Li₃H⁸⁺ as a chain with a short middle bond: a lower bound from the local energy of a Jastrow function, built term by term from a shortlist

Two electrons move around these fixed nuclei, with positions (x, y, z) in bohr:
  1: charge 1 at (0, 0, −1.185)
  2: charge 3 at (0, 0, −0.535)
  3: charge 3 at (0, 0, −0.035)
  4: charge 3 at (0, 0, 0.615)
E is the ground-state energy. In atomic units, without the constant repulsion between the nuclei, H = −∇²/2 + V, where ∇ acts on the coordinates of both electrons, u is the distance between them, and V is 1/u plus the sum over electrons and nuclei of −(charge)/(distance). Write Δ for ∇².
A variational calculation with many Gaussians gives −30.091, a little above E (computed). The task is to prove a lower bound without a basis set.

Terms that are alike share a coefficient, and are written as sums:
  Σ is over all the nuclei
  Σ_A is over nucleus 1
  Σ_B is over nucleus 2
  Σ_C is over nucleus 3
  Σ_D is over nucleus 4
  Σ_K is over the pair (2, 3), 0.50 apart
  Σ_M is over the pair (3, 4), 0.65 apart
Inside a sum, a is an electron's distance from the first nucleus and b from the second. So |∇a| = 1 and Δa = 2/a, and c = ∇a·∇b is the cosine of the angle between the directions to the two nuclei. Also r² = x² + y² + z². A term for one electron stands for its sum over both.
Terms for both electrons depend on u and, inside a sum, on the electrons' distances a₁ and a₂ from the nucleus, on Hylleraas's coordinates s = a₁ + a₂ and t = a₁ − a₂, and on the scalar product h of their positions measured from it. In those terms p = a₁a₂, and c is instead h/p, the cosine of the angle between the electrons. Then
  |∇s|² = 2, |∇t|² = 2, |∇u|² = 2, |∇h|² = (s² + t²)/2, ∇s·∇t = 0, ∇s·∇u = s(1 − c)/u, ∇s·∇h = sc, ∇t·∇u = t(1 + c)/u, ∇t·∇h = −tc, ∇u·∇h = −u, Δs = 2s/p, Δt = −2t/p, Δu = 4/u, Δh = 0.

The local energy of φ = exp(−S) is
  W = Hφ/φ = V + ΔS/2 − |∇S|²/2.
For any state ψ, integration by parts gives ⟨ψ|H − W|ψ⟩ = ∫|∇ψ − ψ∇φ/φ|²/2 ≥ 0, so E ≥ inf W (Barta's inequality). Here S must be finite inside the region. It may have cusps, but no kink across a surface, which would add a delta function to W. W is concave in the coefficients of S, so optimizing them is a convex problem with one constraint for each configuration, and only a few constraints are active. Adding a multiple of f to S changes W at the rate Δf/2 − ∇S·∇f. It can raise the best bound by at most its coefficient times the sum of these rates, weighted by the active constraints' Lagrange multipliers. Limits are for ε → 0⁺. Where W diverges, the constraint is that its leading coefficient is not negative, and the rates are those of that coefficient. The rates use the printed coefficients. Multipliers and optimized values are only computed. The multipliers add up to 1, apart from those where W diverges, and negligible ones are left out. “Proved” means that W ≥ the bound was verified for all configurations by interval arithmetic on boxes, with 1/r as a coordinate far away, and with each pole bounded through its coefficient. In six dimensions that is costly, so only the last S is proved. To keep it affordable, the optimization holds the coefficient of each pole at a nucleus above 0.036, and that of 1/u above 0.15. The proved bound is rounded down, and the gaps and the final percentage come from the printed energies.

Start with S = α Σ_A(a) + β Σ_B(a) + γ Σ_C(a) + δ Σ_D(a), a product of orbitals on all the nuclei. W's poles at the nuclei must not be negative, so α ≥ 1, β ≥ 3, γ ≥ 3 and δ ≥ 3. But far away all the ∇a are parallel, so |∇S|² tends to at least 200, and the best bound is only −100. S needs each cusp only near its own nucleus.

The first new term comes from a scan of logarithms and reciprocals of sums over the nuclei, with constants sized from the charges and the variational calculation. Every candidate in turn is added, with all the coefficients roughly optimized, and one is picked by how much of the gap to the computed E it closes, with a penalty for its length. The other candidates shown are sampled afterwards, favouring those that gain, but leaving out any that beat it or nearly tie.

Round 1. About 220 candidates are tried for a term ηf, including these:
  f = ln(Σ(1/(2 + a))), for which, with m for the sum, ∇m = Σ((−1/(2 + a)²)∇a), Δm = Σ(2/(2 + a)³ − 2/(a(2 + a)²)) and Δf = Δm/m − |∇m|²/m².
  f = ln(Σ_A(exp(−6a)) + Σ_B(exp(−6a)) + Σ_C(exp(−6a)) + 0.7 Σ_D(exp(−6a))).
  f = ln(0.1 Σ_A(exp(−3a)) + Σ_B(exp(−3a)) + Σ_C(exp(−3a)) + Σ_D(exp(−3a))).
With all the coefficients optimized again:
  f | best η | bound
  ln(Σ(1/(2 + a))) | −27 | −34.2
  ln(Σ_A(exp(−6a)) + Σ_B(exp(−6a)) + Σ_C(exp(−6a)) + 0.7 Σ_D(exp(−6a))) | −0.41 | −34.4
  ln(0.1 Σ_A(exp(−3a)) + Σ_B(exp(−3a)) + Σ_C(exp(−3a)) + Σ_D(exp(−3a))) | −1.1 | −31.7
Keep ln(0.1 Σ_A(exp(−3a)) + Σ_B(exp(−3a)) + Σ_C(exp(−3a)) + Σ_D(exp(−3a))), so that S = α Σ_A(a) + β Σ_B(a) + γ Σ_C(a) + δ Σ_D(a) + η ln(0.1 Σ_A(exp(−3a)) + Σ_B(exp(−3a)) + Σ_C(exp(−3a)) + Σ_D(exp(−3a))).
Refined further, the optimum has η ≈ −1.1, δ ≈ 0.347, γ ≈ 0.617, β ≈ 0.428 and α ≈ 0.196, and before rounding gives inf W ≈ −31.74 (computed), which leaves a gap of 1.6 to the computed E.
At the optimum, the active constraints are:
  (1) electron 1 at (0.33, 0, −0.07), 0.33 from nucleus 3; electron 2 at (−0.33, 0, −0.07), 0.33 from nucleus 3; u ≈ 0.66: multiplier 0.83
  (2) electron 1 at (−0.01, 0, −0.64), 0.11 from nucleus 2; electron 2 at (0.07, 0, 0.06), 0.12 from nucleus 3; u ≈ 0.70: multiplier 0.17
  (3) electron 1 at (ε, 0, −0.035), on nucleus 3; electron 2 at (0.01, 0, −1.73), 0.55 from nucleus 1; u ≈ 1.7: εW → γ − 2.19η − 3 (to three digits), multiplier 0.59
  (4) electron 1 at (ε, 0, −0.535), on nucleus 2; electron 2 at (0.11, 0, 0.07), 0.15 from nucleus 3; u ≈ 0.61: εW → β − 2.36η − 3 (to three digits), multiplier 0.36

Later terms often gain nothing until others are there, so a larger search, which is not shown, first makes a shortlist. From about 380 simple terms, sized in the same way, it adds many to S, picking each to reduce the mean square of W's shortfall below a goal near the computed E. It then drops the least useful of them until eight are left, and repeats the adding and dropping twice more.
The later rounds go back to the S of round 1, and only decide in what order to add these terms, and when to stop. Each optimizes roughly with every unused one, then fully with the three that look best, and keeps the best of those. Their pairs are tried too, and the best pair is kept instead if it does clearly better and none of the three gains much alone. Only then are the pairs shown, without near-ties. A few other terms are drawn at random for comparison. They are never kept, and are left out if they nearly tie with the best of the three, or beat it.

Round 2. The shortlist has eight candidates for a term ζf, and these look best:
  f = Σ_M((a − b)³), Δf = Σ_M(−6a²/b + 30a + 6b²/a − 30b − 12ac + 12bc).
  f = ln(0.5 + u), Δf = 4/(u(0.5 + u)) − 2/(0.5 + u)².
  f = Σ(h/(0.3 + s)³), Δf = Σ(−6hs/(p(0.3 + s)⁴) − 6sc/(0.3 + s)⁴ + 24h/(0.3 + s)⁵).
Others, for comparison:
  f = Σ_B(u/(0.3 + s)²), Δf = Σ_B(4/(u(0.3 + s)²) − 4s(1 − c)/(u(0.3 + s)³) − 4su/(p(0.3 + s)³) + 12u/(0.3 + s)⁴).
  f = Σ_M((a − b)²/(a + b)²), Δf = Σ_M(4(a − b)/(a(a + b)²) − 4(a − b)/(b(a + b)²) + 4(1 − c)/(a + b)² − 4(a − b)²/(a(a + b)³) − 4(a − b)²/(b(a + b)³) + 12(1 + c)(a − b)²/(a + b)⁴).
  f = Σ_B(1/(0.1 + a²)), Δf = Σ_B(8a²/(0.1 + a²)³ − 6/(0.1 + a²)²).
  f = Σ_A(t²/((1 + s)²(1 + u))), Δf = Σ_A(4/((1 + s)²(1 + u)) − 4t²/(p(1 + s)²(1 + u)) − 4t²(2 + c)/(u(1 + s)²(1 + u)²) + 4t²/((1 + s)²(1 + u)³) − 4st²/(p(1 + s)³(1 + u)) + 4st²(1 − c)/(u(1 + s)³(1 + u)²) + 12t²/((1 + s)⁴(1 + u))).
With all the coefficients optimized again:
  f | rates at (1), (2), (3), (4) | weighted sum | best ζ | bound
  Σ_M((a − b)³) | −3.1, −2.7, 1.3, 0 | −2.3 | −0.16 | −31.56
  ln(0.5 + u) | −4.5, −4.2, 0, 0 | −4.4 | −0.15 | −31.17
  Σ(h/(0.3 + s)³) | 4.3, 8.0, 0, 0 | 4.9 | 0.11 | −31.41
  Σ_B(u/(0.3 + s)²) | −1.4, −9.7, 0, −1.6 | −3.4 | −0.039 | −31.66
  Σ_M((a − b)²/(a + b)²) | 5.13, −4.33, −6.15, 0 | −0.11 | no gain (meaning under about 1% of what is left to gain)
  Σ_B(1/(0.1 + a²)) | 30, −120, 0, 0 | 4.5 | no gain
  Σ_A(t²/((1 + s)²(1 + u))) | 0.11, −0.78, 0, 0 | −0.041 | −0.75 | −31.71
Keep ln(0.5 + u), so that S = α Σ_A(a) + β Σ_B(a) + γ Σ_C(a) + δ Σ_D(a) + η ln(0.1 Σ_A(exp(−3a)) + Σ_B(exp(−3a)) + Σ_C(exp(−3a)) + Σ_D(exp(−3a))) + ζ ln(0.5 + u).
Refined further, the optimum has ζ ≈ −0.155, η ≈ −1.12, δ ≈ 0.338, γ ≈ 0.649, β ≈ 0.39 and α ≈ 0.215, and before rounding gives inf W ≈ −31.17 (computed), which leaves a gap of 1.1.
At the optimum, the active constraints are:
  (1) electron 1 at (0.186, 0, 0.017), 0.19 from nucleus 3; electron 2 at (0.335, 0, −0.527), 0.34 from nucleus 2; u ≈ 0.56: multiplier 0.91
  (2) electron 1 at (0.35, 0, −0.08), 0.35 from nucleus 3; electron 2 at (−0.35, 0, −0.08), 0.35 from nucleus 3; u ≈ 0.70: multiplier 0.06
  (3) electron 1 at (0.18, 0, 0), 0.18 from nucleus 3; electron 2 at (0.02, 0, 0.9), 0.29 from nucleus 4; u ≈ 0.91: multiplier 0.03
  (4) electron 1 at (ε, 0, −0.535), on nucleus 2; electron 2 at (0.37, 0, −0.02), 0.37 from nucleus 3; u ≈ 0.63: εW → β − 2.36η − 3 (to three digits), multiplier 1.1

Round 3. The shortlist has seven candidates for a term κf, and these look best:
  f = Σ_M((a − b)³).
  f = Σ(t²/(0.5 + u)), Δf = Σ(4/(0.5 + u) − 4t²/(p(0.5 + u)) − 4t²(2 + c)/(u(0.5 + u)²) + 4t²/(0.5 + u)³).
  f = Σ(h/(0.3 + s)³).
Others, for comparison:
  f = Σ_C(ln(1 + a)), Δf = Σ_C(2/(a(1 + a)) − 1/(1 + a)²).
  f = Σ(t⁴/(2 + s)⁴), Δf = Σ(24t²/(2 + s)⁴ − 8t⁴/(p(2 + s)⁴) − 8st⁴/(p(2 + s)⁵) + 40t⁴/(2 + s)⁶).
With all the coefficients optimized again:
  f | rates at (1), (2), (3), (4) | weighted sum | best κ | bound
  Σ_M((a − b)³) | −2.6, −2.9, −5.3, 0 | −2.7 | −0.10 | −30.98
  Σ(t²/(0.5 + u)) | −3.2, 6.7, −8.5, −1.1 | −4.0 | −0.039 | −31.11
  Σ(h/(0.3 + s)³) | −2.2, 4.0, 1.4, 0 | −1.7 | −0.044 | −31.11
  Σ_C(ln(1 + a)) | −0.082, −1.7, −0.76, 0 | −0.20 | −0.81 | −31.05
  Σ(t⁴/(2 + s)⁴) | 0.047, 0, 0.022, −0.026 | 0.015 | no gain
Keep Σ_M((a − b)³), so that S = α Σ_A(a) + β Σ_B(a) + γ Σ_C(a) + δ Σ_D(a) + η ln(0.1 Σ_A(exp(−3a)) + Σ_B(exp(−3a)) + Σ_C(exp(−3a)) + Σ_D(exp(−3a))) + ζ ln(0.5 + u) + κ Σ_M((a − b)³).
Refined further, the optimum has κ ≈ −0.106, ζ ≈ −0.157, η ≈ −1.11, δ ≈ 0.268, γ ≈ 0.731, β ≈ 0.406 and α ≈ 0.218, and before rounding gives inf W ≈ −30.98 (computed), which leaves a gap of 0.89.
At the optimum, the active constraints are:
  (1) electron 1 at (0.252, 0.002, −0.488), 0.26 from nucleus 2; electron 2 at (0.295, 0, 0.112), 0.33 from nucleus 3; u ≈ 0.60: multiplier 0.96
  (2) electron 1 at (−0.32, 0, −0.23), 0.37 from nucleus 3; electron 2 at (0.39, 0, 0.08), 0.41 from nucleus 3; u ≈ 0.77: multiplier 0.03
  (3) electron 1 at (0.21, 0, −0.19), 0.26 from nucleus 3; electron 2 at (0.03, 0, 0.92), 0.31 from nucleus 4; u ≈ 1.1: multiplier 0.01
  (4) electron 1 at (ε, 0, −0.035), on nucleus 3; electron 2 at (0.29, 0, −0.51), 0.29 from nucleus 2; u ≈ 0.56: εW → γ − 2.19η + 1.27κ − 3 (to three digits), multiplier 1.3
  (5) electron 1 at (ε, 0, −0.535), on nucleus 2; electron 2 at (0.37, 0, −0.02), 0.37 from nucleus 3; u ≈ 0.63: εW → β − 2.36η − 3 (to three digits), multiplier 0.45

Round 4. The shortlist has six candidates for a term νf, and these look best:
  f = Σ(h/(0.3 + s)³).
  f = Σ_C(1/(0.3 + a²)), Δf = Σ_C(8a²/(0.3 + a²)³ − 6/(0.3 + a²)²).
  f = Σ(t²/(0.5 + u)).
Others, for comparison:
  f = ln(Σ_A(exp(−6a)) + 10 Σ_B(exp(−6a)) + Σ_C(exp(−6a)) + Σ_D(exp(−6a))).
  f = z²/(0.03 + r²), Δf = 2/(0.03 + r²) − 14z²/(0.03 + r²)² + 8r²z²/(0.03 + r²)³.
With all the coefficients optimized again:
  f | rates at (1), (2), (3), (4), (5) | weighted sum | best ν | bound
  Σ(h/(0.3 + s)³) | −2.0, 3.5, 1.6, 0, 0 | −1.8 | −0.045 | −30.92
  Σ_C(1/(0.3 + a²)) | 7.2, 9.7, −0.084, 0, 0 | 7.2 | 0.011 | −30.93
  Σ(t²/(0.5 + u)) | −2.5, 5.0, −9.5, −1.1, −1.1 | −4.3 | −0.044 | −30.90
  ln(Σ_A(exp(−6a)) + 10 Σ_B(exp(−6a)) + Σ_C(exp(−6a)) + Σ_D(exp(−6a))) | 5.9, 15, 8.7, −3.9, −6.0 | −1.6 | −0.010 | −30.97
  z²/(0.03 + r²) | 3.2, 6.9, −3.0, 0, 0 | 3.2 | 0.0049 | −30.97
Some pairs, as νf + τg:
  f | g | best ν, τ | bound
  Σ(t²/(0.5 + u)) | Σ_C(1/(0.3 + a²)) | −0.042, 0.019 | −30.78
  Σ(h/(0.3 + s)³) | Σ_C(1/(0.3 + a²)) | −0.047, 0.0067 | −30.90
  Σ(t²/(0.5 + u)) | Σ(h/(0.3 + s)³) | −0.043, −0.011 | −30.89
Keep Σ(t²/(0.5 + u)) and Σ_C(1/(0.3 + a²)), so that S = α Σ_A(a) + β Σ_B(a) + γ Σ_C(a) + δ Σ_D(a) + η ln(0.1 Σ_A(exp(−3a)) + Σ_B(exp(−3a)) + Σ_C(exp(−3a)) + Σ_D(exp(−3a))) + ζ ln(0.5 + u) + κ Σ_M((a − b)³) + ν Σ(t²/(0.5 + u)) + τ Σ_C(1/(0.3 + a²)).
Refined further, the optimum has τ ≈ 0.0193, ν ≈ −0.0421, κ ≈ −0.194, ζ ≈ −0.203, η ≈ −1.06, δ ≈ 0.149, γ ≈ 0.96, β ≈ 0.531 and α ≈ 0.144, and before rounding gives inf W ≈ −30.78 (computed), which leaves a gap of 0.69.
At the optimum, the active constraints with the largest multipliers, apart from those where W diverges, are:
  (1) electron 1 at (−0.35, 0, 0.1), 0.38 from nucleus 3; electron 2 at (0.35, 0, 0.1), 0.38 from nucleus 3; u ≈ 0.70: multiplier 0.31
  (2) electron 1 at (0.09, 0, −0.14), 0.14 from nucleus 3; electron 2 at (0.21, 0, −0.63), 0.23 from nucleus 2; u ≈ 0.50: multiplier 0.22
  (3) electron 1 at (0.32, 0, −0.39), 0.35 from nucleus 2; electron 2 at (0.3, 0, 0.17), 0.36 from nucleus 3; u ≈ 0.56: multiplier 0.17
  (4) electron 1 at (0.1, 0, −0.13), 0.14 from nucleus 3; electron 2 at (0.29, 0, −0.44), 0.31 from nucleus 2; u ≈ 0.36: multiplier 0.16

Round 5. The shortlist has four candidates for a term ξf, and these look best:
  f = ln(Σ(1/(0.5 + a²))), for which, with m for the sum, ∇m = Σ((−2a/(0.5 + a²)²)∇a), Δm = Σ(8a²/(0.5 + a²)³ − 6/(0.5 + a²)²) and Δf = Δm/m − |∇m|²/m².
  f = ln(Σ_A(exp(−6a)) + 5 Σ_B(exp(−6a)) + Σ_C(exp(−6a)) + Σ_D(exp(−6a))).
  f = Σ(t⁴/(0.5 + s)⁴), Δf = Σ(24t²/(0.5 + s)⁴ − 8t⁴/(p(0.5 + s)⁴) − 8st⁴/(p(0.5 + s)⁵) + 40t⁴/(0.5 + s)⁶).
Others, for comparison:
  f = Σ_B(t²u/(0.3 + s)³), Δf = Σ_B(4t²(2 + c)/(u(0.3 + s)³) + 4u/(0.3 + s)³ − 4t²u/(p(0.3 + s)³) + 6st²(c − 1)/(u(0.3 + s)⁴) − 6st²u/(p(0.3 + s)⁴) + 24t²u/(0.3 + s)⁵).
  f = Σ_B(t²/((0.5 + s)(0.5 + u))).
  f = Σ(h/(2 + s)), Δf = Σ(−2hs/(p(2 + s)²) − 2sc/(2 + s)² + 4h/(2 + s)³).
With all the coefficients optimized again:
  f | best ξ | bound
  ln(Σ(1/(0.5 + a²))) | −0.042 | −30.76
  ln(Σ_A(exp(−6a)) + 5 Σ_B(exp(−6a)) + Σ_C(exp(−6a)) + Σ_D(exp(−6a))) | 0.043 | −30.70
  Σ(t⁴/(0.5 + s)⁴) | 0.040 | −30.76
  Σ_B(t²u/(0.3 + s)³) | 0.020 | −30.76
  Σ_B(t²/((0.5 + s)(0.5 + u))) | 0.034 | −30.75
  Σ(h/(2 + s)) | −0.019 | −30.77
Keep ln(Σ_A(exp(−6a)) + 5 Σ_B(exp(−6a)) + Σ_C(exp(−6a)) + Σ_D(exp(−6a))), so that S = α Σ_A(a) + β Σ_B(a) + γ Σ_C(a) + δ Σ_D(a) + η ln(0.1 Σ_A(exp(−3a)) + Σ_B(exp(−3a)) + Σ_C(exp(−3a)) + Σ_D(exp(−3a))) + ζ ln(0.5 + u) + κ Σ_M((a − b)³) + ν Σ(t²/(0.5 + u)) + τ Σ_C(1/(0.3 + a²)) + ξ ln(Σ_A(exp(−6a)) + 5 Σ_B(exp(−6a)) + Σ_C(exp(−6a)) + Σ_D(exp(−6a))).
Refined further, the optimum has ξ ≈ 0.0417, τ ≈ 0.0378, ν ≈ −0.0465, κ ≈ −0.26, ζ ≈ −0.188, η ≈ −1.16, δ ≈ 0.0844, γ ≈ 1.02, β ≈ 0.538 and α ≈ 0.158, and before rounding gives inf W ≈ −30.7 (computed), which leaves a gap of 0.61.
At the optimum, the active constraints with the largest multipliers are:
  (1) electron 1 at (−0.12, 0.25, −0.37), 0.32 from nucleus 2; electron 2 at (0.28, 0, 0.15), 0.34 from nucleus 3; u ≈ 0.70: multiplier 0.51
  (2) electron 1 at (0.06, 0, −0.13), 0.11 from nucleus 3; electron 2 at (0.21, 0, −0.42), 0.24 from nucleus 2; u ≈ 0.33: multiplier 0.22
  (3) electron 1 at (0.08, 0, 0.85), 0.25 from nucleus 4; electron 2 at (0.22, 0, 0.1), 0.26 from nucleus 3; u ≈ 0.76: multiplier 0.14
  (4) electron 1 at (0.01, 0, −0.66), 0.13 from nucleus 2; electron 2 at (0.3, 0, −1.13), 0.31 from nucleus 1; u ≈ 0.55: multiplier 0.07

Round 6. The shortlist has three candidates for a term θf:
  f = Σ(h/(0.3 + s)³).
  f = ln(Σ(1/(0.5 + a²))).
  f = Σ(t⁴/(0.5 + s)⁴).
Others, for comparison:
  f = u/(1 + u), Δf = 4/(u(1 + u)) − 8/(1 + u)² + 4u/(1 + u)³.
  f = Σ_K((a − b)²/(a + b)²), Δf = Σ_K(4(a − b)/(a(a + b)²) − 4(a − b)/(b(a + b)²) + 4(1 − c)/(a + b)² − 4(a − b)²/(a(a + b)³) − 4(a − b)²/(b(a + b)³) + 12(1 + c)(a − b)²/(a + b)⁴).
  f = Σ_A(h²/(2 + s)⁴), Δf = Σ_A((s² + t²)/(2 + s)⁴ − 8h²s/(p(2 + s)⁵) − 16hsc/(2 + s)⁵ + 40h²/(2 + s)⁶).
With all the coefficients optimized again:
  f | best θ | bound
  Σ(h/(0.3 + s)³) | −0.022 | −30.69
  ln(Σ(1/(0.5 + a²))) | −0.096 | −30.65
  Σ(t⁴/(0.5 + s)⁴) | 0.067 | −30.66
  u/(1 + u) | no gain
  Σ_K((a − b)²/(a + b)²) | no gain
  Σ_A(h²/(2 + s)⁴) | no gain
Some pairs, as θf + ωg:
  f | g | best θ, ω | bound
  ln(Σ(1/(0.5 + a²))) | Σ(t⁴/(0.5 + s)⁴) | −0.098, 0.050 | −30.617
  Σ(t⁴/(0.5 + s)⁴) | Σ(h/(0.3 + s)³) | 0.057, −0.017 | −30.658
  ln(Σ(1/(0.5 + a²))) | Σ(h/(0.3 + s)³) | −0.10, −0.023 | −30.624
Keep ln(Σ(1/(0.5 + a²))) and Σ(t⁴/(0.5 + s)⁴), so that S = α Σ_A(a) + β Σ_B(a) + γ Σ_C(a) + δ Σ_D(a) + η ln(0.1 Σ_A(exp(−3a)) + Σ_B(exp(−3a)) + Σ_C(exp(−3a)) + Σ_D(exp(−3a))) + ζ ln(0.5 + u) + κ Σ_M((a − b)³) + ν Σ(t²/(0.5 + u)) + τ Σ_C(1/(0.3 + a²)) + ξ ln(Σ_A(exp(−6a)) + 5 Σ_B(exp(−6a)) + Σ_C(exp(−6a)) + Σ_D(exp(−6a))) + θ ln(Σ(1/(0.5 + a²))) + ω Σ(t⁴/(0.5 + s)⁴).
Refined further, the optimum has ω ≈ 0.0502, θ ≈ −0.0986, ξ ≈ 0.0587, τ ≈ 0.0544, ν ≈ −0.0504, κ ≈ −0.28, ζ ≈ −0.193, η ≈ −1.2, δ ≈ −0.000424, γ ≈ 1.04, β ≈ 0.551 and α ≈ 0.107, and before rounding gives inf W ≈ −30.62 (computed), which leaves a gap of 0.53.
The search went on, but no later round gained much, so the rest of the shortlist is left unused.

With the coefficients rounded one at a time, optimizing the rest again, and with room left for the interval arithmetic,
  S = 0.12 Σ_A(a) + 0.531 Σ_B(a) + 1.07 Σ_C(a) − 0.02 Σ_D(a) − 1.21 ln(0.1 Σ_A(exp(−3a)) + Σ_B(exp(−3a)) + Σ_C(exp(−3a)) + Σ_D(exp(−3a))) − 0.19 ln(0.5 + u) − 0.3 Σ_M((a − b)³) − 0.05 Σ(t²/(0.5 + u)) + 0.06 Σ_C(1/(0.3 + a²)) + 0.06 ln(Σ_A(exp(−6a)) + 5 Σ_B(exp(−6a)) + Σ_C(exp(−6a)) + Σ_D(exp(−6a))) − 0.1 ln(Σ(1/(0.5 + a²))) + 0.05 Σ(t⁴/(0.5 + s)⁴)
is proved to give E ≥ −30.81. Less room was tried first, but a trial run of the proof failed or looked too costly. Without the electrons' repulsion the energy would be −32.17 (computed), so the bound recovers about 65% of what the repulsion adds.